An angle-dependent inverse-square term in two dimensions

(a) In polar coordinates in two dimensions, let K = −∇² − 2/r + V(θ)/r² with V = 3 − (1/2) cos 2θ (ħ²/2m = 1). Decide whether K is bounded below, and if so enclose its lowest energy E₀.
(b) As in (a), with V = 3 − 2 cos 2θ.
(c) As in (a), with V = 8 − 9 cos 2θ.

Bounds are rounded outwards (lower ones down, upper ones up). Gaps and percentages come from the rounded numbers as printed.

(a) Let Λ be the lowest level of the angular operator H = −d²/dθ² + V. The radial problem has Λ/r², so by Hardy's inequality K is bounded below if Λ > 0, and not if Λ < 0. The ground state of H has no node, so work among states even in θ. With c = cos θ ∈ [−1, 1], V = 7/2 − c².

For real W(θ), integrating ‖ψ′ + Wψ‖² by parts gives H = A†A + U, with A = d/dθ + W and U = V + W′ − W². As A†A ≥ 0, Λ ≥ inf U, and a number lies under U if the difference can be written with no negative term. With W = ac sin θ, U = a²c⁴ + (−a² + 2a − 1)c² + 7/2 − a, and inf U is largest near a = 0.475. For W = (c/2) sin θ,
  W′ = c² − 1/2 and W² = c²/4 − c⁴/4
  U = c⁴/4 − c²/4 + 3
  U − 47/16 = c⁴/4 − c²/4 + 1/16 = (1/4)(c² − 1/2)² ≥ 0
so Λ ≥ 47/16 = 2.9375.

Take ψ = 1 + c²/4, so that ψ′ = −(c/2) sin θ. Averaging over the normalized measure, ⟨cⁿ⁺²⟩/⟨cⁿ⟩ = (n + 1)/(n + 2) and odd moments vanish, so ⟨c²⟩ = 1/2, ⟨c⁴⟩ = 3/8 and ⟨c⁶⟩ = 5/16. Then
  norm = ⟨c⁴/16 + c²/2 + 1⟩ = 3/128 + 1/4 + 1 = 163/128
  kinetic = ⟨−c⁴/4 + c²/4⟩ = −3/32 + 1/8 = 1/32
  potential = ⟨−c⁶/16 − 9c⁴/32 + 3c²/4 + 7/2⟩ = −5/256 − 27/256 + 3/8 + 7/2 = 15/4
and Λ ≤ (1/32 + 15/4)/(163/128) = 484/163 < 2.969326.

So K is bounded below. Its Friedrichs extension has E₀ = −4/(1 + 2√Λ)², which increases with Λ: E₀ ≥ −4/(1 + 2√(47/16))² = −4/(1 + √47/2)² > −0.204023 and E₀ ≤ −4/(1 + 2√(484/163))² < −0.202326.

So −0.204023 ≤ E₀ ≤ −0.202326, a gap of 0.84% of the binding energy. Numerically (uncertified) E₀ ≈ −0.2023461. On the same scale the lower bound misses it by 0.83%, and the upper by 0.0099%.

(b) With c = cos θ ∈ [−1, 1], V = 5 − 4c².

With W = (bc³ + ac) sin θ, U = b²c⁸ + (2ab − b²)c⁶ + (a² − 2ab + 4b)c⁴ + (−a² + 2a − 3b − 4)c² + 5 − a, and inf U is largest near a = 2.06 and b = −0.563. For W = (2c − c³/2) sin θ,
  W′ = −2c⁴ + 11c²/2 − 2 and W² = −c⁸/4 + 9c⁶/4 − 6c⁴ + 4c²
  U = c⁸/4 − 9c⁶/4 + 4c⁴ − 5c²/2 + 3
  U − 99/40 = c⁸/4 − 9c⁶/4 + 4c⁴ − 5c²/2 + 21/40 = (c² − 1/2)²[(1 − c²)(7/4 − c²/4) + 1/12] + (5/48)(c² − 4/5)² ≥ 0
so Λ ≥ 99/40 = 2.475.

Take ψ = 1 + 3c²/2, so that ψ′ = −3c sin θ. Averaging over the normalized measure, ⟨cⁿ⁺²⟩/⟨cⁿ⟩ = (n + 1)/(n + 2) and odd moments vanish, so ⟨c²⟩ = 1/2, ⟨c⁴⟩ = 3/8 and ⟨c⁶⟩ = 5/16. Then
  norm = ⟨9c⁴/4 + 3c² + 1⟩ = 27/32 + 3/2 + 1 = 107/32
  kinetic = ⟨−9c⁴ + 9c²⟩ = −27/8 + 9/2 = 9/8
  potential = ⟨−9c⁶ − 3c⁴/4 + 11c² + 5⟩ = −45/16 − 9/32 + 11/2 + 5 = 237/32
and Λ ≤ (9/8 + 237/32)/(107/32) = 273/107 < 2.5515.

So K is bounded below. Its Friedrichs extension has E₀ = −4/(1 + 2√Λ)², which increases with Λ: E₀ ≥ −4/(1 + 2√(99/40))² > −0.2327 and E₀ ≤ −4/(1 + 2√(273/107))² < −0.2273.

So −0.2327 ≤ E₀ ≤ −0.2273, a gap of 2.4% of the binding energy. Numerically (uncertified) E₀ ≈ −0.22778. On the same scale the lower bound misses it by 2.2%, and the upper by 0.21%.

(c) With c = cos θ ∈ [−1, 1], V = 17 − 18c².

With W = (bc³ + ac) sin θ, U = b²c⁸ + (2ab − b²)c⁶ + (a² − 2ab + 4b)c⁴ + (−a² + 2a − 3b − 18)c² + 17 − a, and inf U is largest near a = 5.76 and b = −1.90. For W = (6c − 13c³/6) sin θ,
  W′ = −26c⁴/3 + 37c²/2 − 6 and W² = −169c⁸/36 + 1105c⁶/36 − 62c⁴ + 36c²
  U = 169c⁸/36 − 1105c⁶/36 + 160c⁴/3 − 71c²/2 + 11
  U − 17/6 = (1 − c²)[(c² − 2/3)²(425/27 − 169c²/36) + 4(c² − 115/216)² + 431/11664] ≥ 0
so Λ ≥ 17/6 > 2.83333.

Take ψ = 1 + 3c² + 16c⁴, so that ψ′ = (−64c³ − 6c) sin θ. Averaging over the normalized measure, ⟨cⁿ⁺²⟩/⟨cⁿ⟩ = (n + 1)/(n + 2) and odd moments vanish, so ⟨c²⟩ = 1/2, ⟨c⁴⟩ = 3/8, ⟨c⁶⟩ = 5/16, ⟨c⁸⟩ = 35/128 and ⟨c¹⁰⟩ = 63/256. Then
  norm = ⟨256c⁸ + 96c⁶ + 41c⁴ + 6c² + 1⟩ = 70 + 30 + 123/8 + 3 + 1 = 955/8
  kinetic = ⟨−4096c⁸ + 3328c⁶ + 732c⁴ + 36c²⟩ = −1120 + 1040 + 549/2 + 18 = 425/2
  potential = ⟨−4608c¹⁰ + 2624c⁸ + 894c⁶ + 589c⁴ + 84c² + 17⟩ = −1134 + 1435/2 + 2235/8 + 1767/8 + 42 + 17 = 571/4
and Λ ≤ (425/2 + 571/4)/(955/8) = 2842/955 < 2.97592.

So K is bounded below. Its Friedrichs extension has E₀ = −4/(1 + 2√Λ)², which increases with Λ: E₀ ≥ −4/(1 + 2√(17/6))² = −4/(1 + √102/3)² > −0.20980 and E₀ ≤ −4/(1 + 2√(2842/955))² < −0.20197.

So −0.20980 ≤ E₀ ≤ −0.20197, a gap of 3.9% of the binding energy. Numerically (uncertified) E₀ ≈ −0.202449. On the same scale the lower bound misses it by 3.6%, and the upper by 0.24%.